The saturation field of the spin-3/2 Heisenberg chain with biquadratic and bicubic exchange

Each site n ∈ ℤ has a spin Sₙ of length 3/2 (ħ = 1), and

H = H₀ − h Sᶻ_total, with H₀ = Σₙ [Sₙ·Sₙ₊₁ − 0.1 (Sₙ·Sₙ₊₁)² + 0.1 (Sₙ·Sₙ₊₁)³].

Bracket h_sat, the least h at which the polarized state is a ground state.

Bounds and percentage ranges are rounded outwards (lower ends down, upper ends up), sometimes with a tiny safety margin. Excesses come from the printed numbers.

The polarized state has ⟨H₀⟩ = 9/4 − 0.1 × 81/16 + 0.1 × 729/64 = 369/128 per site. A magnon (one spin lowered by a step) of momentum k costs h + T(k), with T(k) = −3.73125 + 3.73125 cos k.

With u = cos k, h + T = h + (597/160)u − 597/160. This is h at k = 0 and h − 7.4625 at k = π. Over all k, the largest root in h occurs at k = π. Below it a magnon lowers the energy, so h_sat ≥ h₁ = 7.4625, where h + T = (597/160)(u + 1).

N magnons that change H₀ by E prove h_sat ≥ −E/N. A site named twice is lowered twice. On Bloch sums of the magnon pairs S₁S₁, S₁S₂, S₁S₃ and S₁S₄ with momentum 0, H₀ changes by [[−10.1625, 3.3875√3, 0, 0], [3.3875√3, −7.11875, 3.73125, 0], [0, 3.73125, −7.4625, 3.73125], [0, 0, 3.73125, −7.4625]], with lowest level at most −15.6063, so h_sat ≥ 7.8031, above h₁. Each row below limits the span from the first magnon to the last, in sites, which cramps the larger N.

N | greatest span | states | momentum | mean span | h_sat ≥ | above h₁?
2 | 48 | 49 | 0 | 1.0 | 7.8518 | yes
3 | 24 | 325 | π | 1.2 | 8.1806 | yes
4 | 12 | 454 | 0 | 4.4 | 8.0497 | yes
5 | 8 | 478 | π | 4.8 | 8.0466 | yes
6 | 6 | 392 | 0 | 4.5 | 7.9656 | yes

The three magnons favour S₁S₁S₁ (29%), S₁S₁S₂ (18%) and S₁S₂S₂ (18%), with the rest spread over other configurations.

From above, H is the sum of the translates of

K = S₁·S₂ − (1/10) (S₁·S₂)² + (1/10) (S₁·S₂)³ − h[(1/2) (Sᶻ₁ + Sᶻ₂)],

whose polarized state lies below all its states with 1, 2, 3 and 4 magnons beyond h ≈ 7.463, 8.469, 8.87500 and 4.234 respectively (no larger number needs more than the highest of these), so h_sat ≤ 8.87501. Longer runs of sites, and added terms that cancel between translates, give these upper bounds:

cluster | equal shares | best terms added | excess over 8.1806 | time
S₁S₂ | 8.87501 | 8.87501 | 8.5% | 0.05 s
S₁S₂S₃ | 10.286 | 8.615 | 5.3% | 0.1 s
S₁…S₄ | 10.026 | 8.446 | 3.2% | 0.2 s

So 8.1806 ≤ h_sat ≤ 8.446, which exceeds h₁ by 9.6 to 13.2%. The lower bound comes from the row with N = 3 and greatest span 24, and the upper from the row S₁…S₄, by separate certificates that are not printed.

With coupling g on (Sₙ·Sₙ₊₁)³, and 2, 3 and 4 magnons kept within spans of only 32, 16 and 10 sites, which can understate or hide their binding:

g | h₁ | reached at | from 2 to 4 magnons | best upper bound on S₁…S₄
0.05 | 6.28125 | k = π | 6.5276 (N = 3) | 6.6937
0.15 | 8.64375 | k = π | 9.9249 (N = 3) | 10.2304
0.2 | 9.825 | k = π | 11.6988 (N = 3) | 12.0328
0.3 | 12.1875 | k = π | 15.2785 (N = 3) | 15.6633
0.4 | 14.55 | k = π | 18.8749 (N = 3) | 19.3101